Ground state of 5 particles with the Yukawa repulsion exp(−r)/r on a ring torus

5 identical classical particles lie on the torus (ρ − 2)² + z² = 1 (ρ is the distance from the z axis). Each of the 10 pairs adds v = exp(−r)/r, with r the straight-line distance. Enclose the lowest energy E₀ over all configurations.

Bounds are rounded outwards (lower ones down, upper ones up). Gaps come from the printed bounds.

The tangent in r² at r = 4.74 gives v ≥ 0.0071347 − 0.00023551r² (rounded outwards). All points lie in a ball of squared radius 9, so Σ_pairs r² ≤ 225, and E₀ ≥ 0.0183. A regular 5-gon at ρ = 3 has the distances 3.527, 5.706. Unrounded, they give v = 0.0083368, 0.00058265, so E₀ ≤ 0.044598.

The best of 600 numerical descents (point group D5h), with its particles grouped by place on the meridian, and with distances and energies from the unrounded positions:
particles | ρ | z | azimuths φ (°) | nearest r | Σv within
5 | 3 | 0 | 0 72 144 216 288 | 3.527 | 0.0445972
The total, verified and rounded up, gives E₀ ≤ 0.044598.

Let K(x, x′) = Σ_m K_m(s, s′) cos m(φ − φ′), s being the place on the meridian. If each K_m is a positive semidefinite form in a few functions of s, then Σ_ij K, with i = j included, is a sum of squares. Subtracting it and sharing the one-body terms among the pairs gives E₀ ≥ 10 min [v − 2K(x, x′) + W(x) + W(x′)] with W = −K(x, x)/4. With functions adapted to the trial configuration above, a semidefinite program picks K at sampled positions, and the minimum is then bounded rigorously on small cells that cover all positions. Its dual, the relaxed optimum, is a pair distribution that no configuration need have. The table gives its (uncertified) particle count and mean z. Gaps are relative to 5a|v′(a)| = 0.188, with a = 3.53 the median nearest distance.
functions for m = 0, 1, … | relaxed optimum | lower bound | gap | seconds
2 1 | 5 at ≈0 | 0.0183 | 14% | 3.9
4 1 1 | 5 at ≈0 | 0.03597 | 4.6% | 4.1
4 3 2 1 1 | 5 at ≈0 | 0.044583 | 0.0080% | 5.5

A harmonic costs nothing on a thin ring where its own sum vanishes. On the trial's largest row, the unrounded angles give Σ_ij cos m(φ − φ′) = 0 for m = 1 to 4. Most of the best kernel's gap of 1.5×10⁻⁵ is lost in passing from sampled positions to whole cells.

In all, 0.044583 ≤ E₀ ≤ 0.044598, a gap of 0.0080% against the tangent's 14%.